What does it cost to align the spins of Lu¹²⁺?

The lutetium ion Lu¹²⁺ has 59 electrons and a fixed nucleus, with H = Σᵢ(−½∇ᵢ² − 71/rᵢ) + W (continuum, nonrelativistic, atomic units), where W sums 1/rᵢⱼ over 1711 pairs. Bound the lowest energy E(S) at total spin S = 1/2, 9/2, 19/2, 27/2, 35/2, 45/2, 49/2, 57/2 and 59/2, and compare it with the ground state's, E₀.

Bounds, including those on the percentage cost of full polarization, are rounded outwards (lower ones down, upper ones up). Gaps and percentages come from the printed numbers.

The Hartree–Fock determinant [Kr] 4d¹⁰ 4f¹¹ 5s² ⁴I° gives E₀ ≤ −13807. A multiplet of spin S or more has a component with 59/2 + S electrons up and 59/2 − S down, which fill levels separately. Without W, shell n holds n² of each at −2520.5/n²:

S | up, by shell | down, by shell | Σ 1/(2n²) | E(S) ≥
1/2 | 1 + 4 + 9 + 16 | 1 + 4 + 9 + 15 | 127/32 | −20007
9/2 | 1 + 4 + 9 + 16 + 4 | 1 + 4 + 9 + 11 | 3139/800 | −19780
19/2 | 1 + 4 + 9 + 16 + 9 | 1 + 4 + 9 + 6 | 1547/400 | −19497
27/2 | 1 + 4 + 9 + 16 + 13 | 1 + 4 + 9 + 2 | 1529/400 | −19270
35/2 | 1 + 4 + 9 + 16 + 17 | 1 + 4 + 7 | 839/225 | −18798
45/2 | 1 + 4 + 9 + 16 + 22 | 1 + 4 + 2 | 799/225 | −17902
49/2 | 1 + 4 + 9 + 16 + 24 | 1 + 4 | 87/25 | −17543
57/2 | 1 + 4 + 9 + 16 + 25 + 3 | 1 | 73/24 | −15334
59/2 | 1 + 4 + 9 + 16 + 25 + 4 | 0 | 23/9 | −12883

This already excludes S = 59/2 for the ground state. Smearing the 59 electrons to Gaussians of width s lowers their repulsion, and their difference from a screening charge (charges q shaped like exp(−r²/a²)) has a positive Coulomb energy. Dropping that square gives Onsager's inequality W ≥ Σᵢu(rᵢ) − D, with u(r) = maxₛ[Σq erf(r/√(a² + s²))/r − 1/(√(2π)s)] and D = ΣΣqq′/√(π(a² + a′²)). That leaves independent electrons, whose lowest levels we add up. In −½∇² − 71/r + u with no condition on the spin, (q, a) = (1.8, 0.021), (6.1, 0.062), (16.9, 0.16), (33.9, 0.47) gives D ≤ 5009.09 and, per electron, the lower bounds 1s² −2180.23, 2s² −365.77, 2p⁶ −351.84, 3s² −89.95, 3p⁶ −83.25, 3d¹⁰ −70.38, 4s² −24.79, 4p⁶ −21.96, 4d¹⁰ −16.70, 4f¹³ −9.79, so E₀ ≥ −9061.85 − 5009.09 ≥ −14071.

Refitting the screening for each S, and taking a determinant of that spin, brackets each excitation energy:

S | determinant | E(S) ≤ | E(S) ≥ | E(S) − E₀
1/2 | [Kr] 4d¹⁰ 4f¹¹ 5s² | −13806 | −14071 | 0 to 265
9/2 | [Kr] 4d¹⁰ 4f⁹ 5s 5p³ | −13804 | −14067 | 0 to 267
19/2 | [Kr] 4d⁷ 4f⁷ 5s 5p³ 5d⁵ | −13767 | −14022 | 0 to 304
27/2 | [Ar] 3d¹⁰ 4s² 4p⁴ 4d⁵ 4f⁷ 5s 5p³ 5d⁵ 5f⁴ | −13701 | −13948 | 0 to 370
35/2 | [Ar] 3d⁸ 4s 4p³ 4d⁵ 4f⁷ 5s 5p³ 5d⁵ 5f⁷ 6s | −13514 | −13747 | 60 to 557
45/2 | [Ne] 3s² 3p⁴ 3d⁵ 4s 4p³ 4d⁵ 4f⁷ 5s 5p³ 5d⁵ 5f⁷ 5g² 6s 6p³ | −13087 | −13295 | 512 to 984
49/2 | [Ne] 3s 3p³ 3d⁵ 4s 4p³ 4d⁵ 4f⁷ 5s 5p³ 5d⁵ 5f⁷ 5g⁴ 6s 6p³ | −12883 | −13080 | 727 to 1188
57/2 | 1s² 2s 2p³ 3s 3p³ 3d⁵ 4s 4p³ 4d⁵ 4f⁷ 5s 5p³ 5d⁵ 5f⁷ 5g⁸ 6s 6p³ | −11312 | −11464 | 2343 to 2759
59/2 | 1s 2s 2p³ 3s 3p³ 3d⁵ 4s 4p³ 4d⁵ 4f⁷ 5s 5p³ 5d⁵ 5f⁷ 5g⁹ 6s 6p³ | −9060 | −9186 | 4621 to 5011

Here are the certificates for four of these rows. For S = 27/2, (q, a) = (2.9, 0.026), (10.9, 0.091), (22.7, 0.25), (22, 0.77) and D ≤ 4583.27 (the unrounded sum of self-energies near 129, 521, 822, 251 and cross terms near 377, 296, 93.4, 1049, 349, 696). For S = 35/2, (q, a) = (2.6, 0.025), (9.6, 0.083), (22.1, 0.24), (24.2, 0.8) and D ≤ 4328.24 (the unrounded sum of self-energies near 108, 443, 812, 292 and cross terms near 325, 269, 88.7, 943, 326, 723). For S = 49/2, (q, a) = (2.5, 0.025), (9.5, 0.082), (18.3, 0.27), (28.1, 0.81) and D ≤ 3768.13 (the unrounded sum of self-energies near 99.7, 439, 495, 389 and cross terms near 313, 190, 97.8, 695, 370, 680). For S = 59/2, (q, a) = (2.2, 0.037), (7.6, 0.11), (18.4, 0.3), (30.3, 0.78) and D ≤ 3167.93 (the unrounded sum of self-energies near 52.2, 209, 450, 470 and cross terms near 163, 151, 96.3, 494, 330, 753). Lower bounds on the filled levels:

subshell | S = 27/2 | S = 35/2 | S = 49/2 | S = 59/2
1s | 1↑ 1↓ −2189.41 | 1↑ 1↓ −2199.18 | 1↑ 1↓ −2224.45 | 1↑ −2297.78
2s | 1↑ 1↓ −375.12 | 1↑ 1↓ −383.53 | 1↑ 1↓ −405.11 | 1↑ −441.35
2p | 3↑ 3↓ −361.20 | 3↑ 3↓ −369.85 | 3↑ 3↓ −392.18 | 3↑ −434.04
3s | 1↑ 1↓ −98.80 | 1↑ 1↓ −104.43 | 1↑ −118.39 | 1↑ −132.19
3p | 3↑ 3↓ −92.15 | 3↑ 3↓ −97.99 | 3↑ −112.59 | 3↑ −127.94
3d | 5↑ 5↓ −79.41 | 5↑ 3↓ −85.83 | 5↑ −102.01 | 5↑ −119.52
4s | 1↑ 1↓ −31.47 | 1↑ −34.34 | 1↑ −40.35 | 1↑ −44.76
4p | 3↑ 1↓ −28.59 | 3↑ −31.48 | 3↑ −37.63 | 3↑ −42.43
4d | 5↑ −23.26 | 5↑ −26.21 | 5↑ −32.70 | 5↑ −37.87
4f | 7↑ −16.31 | 7↑ −19.33 | 7↑ −26.47 | 7↑ −31.43
5s | 1↑ −12.18 | 1↑ −13.20 | 1↑ −15.28 | 1↑ −16.41
5p | 3↑ −11.01 | 3↑ −11.99 | 3↑ −14.04 | 3↑ −15.24
5d | 5↑ −8.94 | 5↑ −9.84 | 5↑ −11.82 | 5↑ −13.01
5f | 4↑ −6.50 | 7↑ −7.24 | 7↑ −9.04 | 7↑ −9.92
5g | empty | empty | 4↑ −5.96 | 9↑ −6.19
6s | empty | 1↑ −6.55 | 1↑ −7.22 | 1↑ −7.51
6p | empty | empty | 3↑ −6.69 | 3↑ −7.00

So E(27/2) ≥ −9364.54 − 4583.27 ≥ −13948, E(35/2) ≥ −9418.70 − 4328.24 ≥ −13747, E(49/2) ≥ −9311.35 − 3768.13 ≥ −13080 and E(59/2) ≥ −6017.11 − 3167.93 ≥ −9186. As −13747 > −13807, every ground state of Lu¹²⁺ has S ≤ 33/2. S = 27/2 is not excluded: its determinant is 106 above the best one, but its gap is 247. Between neighbouring rows the bounds prove E(35/2) < E(45/2), E(45/2) < E(49/2), E(49/2) < E(57/2) and E(57/2) < E(59/2).

Each gap, split by evaluating the steps in the determinant, against its exchange energy X (uncertified):

S | gap | smearing loss | dropped square | the rest | X | gap/X
1/2 | 265 | 114 | 148 | 3 | 275 | 0.96
9/2 | 263 | 113 | 146 | 4 | 274 | 0.96
19/2 | 255 | 111 | 142 | 2 | 272 | 0.94
27/2 | 247 | 106 | 138 | 3 | 270 | 0.91
35/2 | 233 | 100 | 131 | 2 | 265 | 0.88
45/2 | 208 | 88 | 119 | 1 | 255 | 0.82
49/2 | 197 | 83 | 112 | 2 | 254 | 0.78
57/2 | 152 | 61 | 89 | 2 | 235 | 0.65
59/2 | 126 | 45 | 78 | 3 | 218 | 0.58

From S = 1/2 to 59/2 the antiparallel pairs, which no Fermi hole keeps apart, go from 870 to 0, and the smearing loss from 41% to 21% of X. Full polarization costs between 33.4% and 35.7% of the total binding energy.